The lowest S° level of three bosons on a centre of charge 4, by projecting the repulsion

Three identical spinless bosons of unit mass and charge −1 move around a fixed charge Z = 4. In the continuum and in atomic units, H = Σᵢ(pᵢ²/2 − 4/rᵢ) + Σᵢ<ⱼ 1/rᵢⱼ. The sector S° has L = 0 and odd parity, with multiplets at E₁ ≤ E₂ ≤ …. Enclose E₁.

Bounds and ranges are rounded outwards (lower ends down, upper ends up), with the blocks' levels rounded down. The shares kept and each step's gap come from the printed numbers.

Without repulsion the orbitals lie at −8/n², and S° begins with 2p3p4p and 2p3d4d at −3.388889. So E₁ ≥ −3.388889. As Z → ∞ the lowest level becomes 94.5% 2p3p4p and 5.5% 2p3d4d. The hydrogenic Slater integrals of 2p3p4p, in units of Z, are F⁰ = 36697/390625, F² = 2022/78125, G⁰ = 96768/9765625, G² = 110592/9765625 for 2p3p; F⁰ = 1457/26244, F² = 65/6561, G⁰ = 560/177147, G² = 2128/531441 for 2p4p; F⁰ = 0.04749, F² = 0.01645, G⁰ = 0.004428, G² = 0.005304 for 3p4p.

For a projector P on pair functions, Cauchy–Schwarz gives 1/r₁₂ ≥ P(P r₁₂ P)⁻¹P (Bazley). With a single function this replaces ⟨1/r₁₂⟩ by 1/⟨r₁₂⟩. At Z = 4 the three pairs of 2p3p4p S° are:
pair | number | ⟨1/r₁₂⟩ | ⟨r₁₂⟩ | share kept
2p3p Pᵉ | 1 | F⁰ − F²/5 − G⁰ + G²/5 = 0.3245 | 3.447 | 89%
2p4p Pᵉ | 1 | F⁰ − F²/5 − G⁰ + G²/5 = 0.2047 | 5.926 | 82%
3p4p Pᵉ | 1 | F⁰ − F²/5 − G⁰ + G²/5 = 0.1633 | 6.709 | 91%
Summed over pairs, that keeps 0.608 of a repulsion of 0.693. With 2p3d4d mixed in, the first-order repulsion is 0.17159Z = 0.686.

Let P cover all pairs from 2p–4p, 3d–4d, so that a boson outside this set feels no repulsion. Lower all omitted orbitals of each l to the first of them, written for instance ≥4f (Fox). This comparison Hamiltonian splits into blocks. The inner block, with all three in the set, has four states, starting at −2.765269. The others have infinitely degenerate levels. Here are the lowest few, one for each symmetry of the core, which is named by its largest component:
2p + ≥4f, ≥4f: −2.000000 − 8/16 − 8/16 ≥ −3.000000
2p3p Pᵉ + ≥5p: −2.593945 − 8/25 ≥ −2.913945
2p3d D° + ≥5d: −2.553600 − 8/25 ≥ −2.873600
3d4d Fᵉ + ≥4f: −1.222187 − 8/16 ≥ −1.722187
The first undercuts −2.765269, so E₁ ≥ −3.000000.

Next we add hydrogenic shells or compact orbitals r^(l+j) exp(−2.4r), j = 0, 1, …, whose one-boson levels are also replaced by lower bounds. Compact (1,1) means one s and one p in all. At each step E₁ lies above the lesser of the two block columns, and below full CI in the same orbitals, all verified in interval arithmetic. Gaps are relative to 0.617048, the best CI energy's rise above −3.388889, and times leave out the integrals and the other moves.
step | added | states | inner block's lowest level | lowest other block | CI | gap | seconds | other moves tried, and their gaps
1 | 2p–4p, 3d–4d | 4 | −2.765269 | 2p + ≥4f, ≥4f at −3.000000 | −2.702668 | 48% | 0.07 | –
2 | 5p–6p, 5d–6d, 4f | 46 | −2.781898 | Pᵉ + ≥7p at −2.754875 | −2.768760 | 2.1% | 0.03 | –
3 | compact (1,1) | 62 | −2.779175 | Pᵉ + ≥7p at −2.752510 | −2.769598 | 1.6% | 0.03 | 7p, 7d: 2.0%
4 | compact (2,2,1) | 115 | −2.773879 | Pᵉ + ≥7p at −2.748425 | −2.771152 | 0.44% | 0.05 | 7p, 7d: 1.4%
5 | compact (3,3,2,1) | 214 | −2.772651 | Pᵉ + ≥7p at −2.747737 | −2.771645 | 0.16% | 0.1 | 7p, 7d: 0.40%; 5f: 0.43%
6 | compact (5,4,3,2) | 364 | −2.772139 | Pᵉ + ≥7p at −2.747413 | −2.771783 | 0.058% | 0.3 | 7p, 7d: 0.15%; 5f: 0.14%
7 | compact (7,6,5,4,3) | 1044 | −2.771945 | Pᵉ + ≥7p at −2.747304 | −2.771837 | 0.018% | 0.4 | 7p, 7d: 0.058%; 5f: 0.055%
8 | 5f | 1175 | −2.771940 | Pᵉ + ≥7p at −2.747304 | −2.771840 | 0.016% | 0.3 | 7p, 7d: 0.017%
9 | 7p, 7d | 1464 | −2.771940 | Pᵉ + ≥8p at −2.709038 | −2.771841 | 0.016% | 0.4 | –
Step 2 moves the limiting block's ≥4f to ≥5f for two bosons, worth 8(1/16 − 1/25 + 1/16 − 1/25) = 0.360, and the bound, now set by the inner block, gains 0.218102. Thus −2.771940 ≤ E₁ ≤ −2.771841, from step 9.

These diagnostics are uncertified, and use unrounded values. The last CI state's repulsion of 0.545 comes mainly from the pair symmetries below. The fourth column is the share that the projection misses in each step's own CI state. The last is how far the lowest inner level, whichever state that then is, falls if this symmetry's repulsion is dropped.
symmetry | pairs | repulsion | missed at steps 1–9 | fall
Pᵉ | 2.88 | 0.518 | 9.1%, 2.1%, 1.2%, 0.21%, 0.12%, 0.043%, 0.013%, 0.012%, 0.012% | 0.617
D° | 0.12 | 0.0270 | 10%, 2.3%, 2.2%, 1.4%, 0.36%, 0.21%, 0.042%, 0.039%, 0.039% | 0.437
In all 7.4×10⁻⁵ is missed, 86% of it in Pᵉ pairs, against a last gap of 0.000099. Traces aside, the CI state (in brackets, the inner block's) has 2.883 (2.884) p and 0.117 (0.116) d bosons, and in unscreened orbitals it includes 64% (64%) 2p3p4p, 28% (28%) 2p3p5p, 3.6% (3.6%) 2p3d4d and 2.3% (2.3%) 2p4p5p.

Only a core of unnatural parity couples with a free boson to S°. The S° continuum starts at the lowest Pᵉ level of two bosons, which a separate calculation puts in [−2.583995, −2.583994]. So E₁ is bound by 0.18784 to 0.18795. With the inner block's next level in place of its lowest, the lower bound on E₂ first clears −2.771841 at step 2, with −2.754875, and reaches −2.709038 at step 9, which proves E₂ − E₁ ≥ 0.062803.

Beyond first order, Δ = E₁ + (61/288)Z² − 0.17159Z lies in [−0.069412, −0.069312]. Projection and CI at other charges give:
Z = 6 (2p–7p, 3d–7d, 4f–5f + 25 compact): E₁ in [−6.66406, −6.66384], Δ in [−0.06860, −0.06838]
Z = 10 (2p–8p, 3d–8d, 4f + 25 compact): E₁ in [−19.53287, −19.53244], Δ in [−0.06822, −0.06778]